A particle in a polyiamond of ten triangles

·· ·· ▲A ·· ··
▼B ▲C ▼D ▲E ▼F
▲G ▼H ▲I ▼J ··

These equilateral triangles of side 1 are joined along their common edges. Bound the lowest eigenvalue λ₁ of the continuum −∇² with hard walls. How fast do the bounds converge?

Bounds are rounded outwards (lower ones down, upper ones up), and the tabulated levels μ are rounded down. Gaps and errors come from the printed numbers.

The area is 5√3/2, so Faber–Krahn gives λ₁ ≥ 4.195. Along the three lattice directions, chord lengths ℓ are at most (3, 3, 2) in C and D; (3, 2, 2) in E and H; (2, 2, 2) in I and J. Each chord costs at least π²/ℓ², |∇ψ|² is 2/3 of the three squared derivatives' sum, and no triangle, listed or not, has a smaller Σ1/ℓ² than the first, so λ₁ ≥ (2π²/3)(1/9 + 1/9 + 1/4) ≥ 3.107.

Crouzeix–Raviart functions are linear on each triangle and match only at edge midpoints. Their lowest level μ obeys μu = 16u − 4s, where s sums u over the other edges of an edge's two triangles. By Collatz–Wielandt, the largest s/u for any positive u on the 10 inner edges bounds μ from below:

edge | u | s | s/u ≤
AD | 39 | 62 + 55 = 117 | 3.000
BC | 39 | 62 + 55 = 117 | 3.000
CD | 62 | 39 + 39 + 55 + 55 = 188 | 3.033
CH | 55 | 39 + 62 + 30 + 36 = 167 | 3.037
DE | 55 | 39 + 62 + 30 + 36 = 167 | 3.037
EF | 30 | 55 + 36 = 91 | 3.034
EJ | 36 | 55 + 30 + 24 = 109 | 3.028
GH | 30 | 55 + 36 = 91 | 3.034
HI | 36 | 55 + 30 + 24 = 109 | 3.028
IJ | 24 | 36 + 36 = 72 | 3.000

So μ ≥ 16 − 4×167/55 = 212/55, from CH and DE. Liu's bound 1/λ₁ ≤ 1/μ + (0.1893h)² allows for what such functions miss on triangles of side h. With h = 1 it gives λ₁ ≥ 3.386. From above, take a continuous piecewise linear ψ with these values on the lattice with h = 1/2, where dots lie on the wall:

             ·
           ·   ·
 ·   ·   ·   7   ·   ·   ·
   ·   7  15  14   6   ·
     ·  14  19  12   ·
   ·   6  12  10   ·
 ·   ·   ·   ·   ·

With Σψ² = 1536 and Σψψ′ = 3177 over neighbouring pairs, λ₁ ≤ 32(4608 − 3177)/(4608 + 3177) ≤ 5.883. On finer meshes, the same two methods give:

h | edges | μ | lower | upper | gap/upper | time
1/2 | 50 | 4.776 | 4.580 | 5.877 | 22% | 6 ms
1/4 | 220 | 5.04099 | 4.9847 | 5.3598 | 7.0% | 10 ms
1/8 | 920 | 5.1238 | 5.1091 | 5.2214 | 2.2% | 20 ms
1/16 | 3760 | 5.150557 | 5.14684 | 5.18141 | 0.67% | 0.1 s (also bounding λ₂ to λ₅)

Given λ₂ ≥ 11.8 from the last mesh, Lehmann–Goerisch with 1057 quartic functions narrows this to 5.163767 ≤ λ₁ ≤ 5.163849.

Against λ₁ ≈ 5.16381, halving h divides the lower bound's error by 3.26, 3.27 and 3.22 in turn, and the upper bound's by 3.64, 3.40 and 3.27. The widest corners are 240°, where ψ grows as r^(3/4), so the factor should tend to 2^(3/2) = 2.83 rather than 4.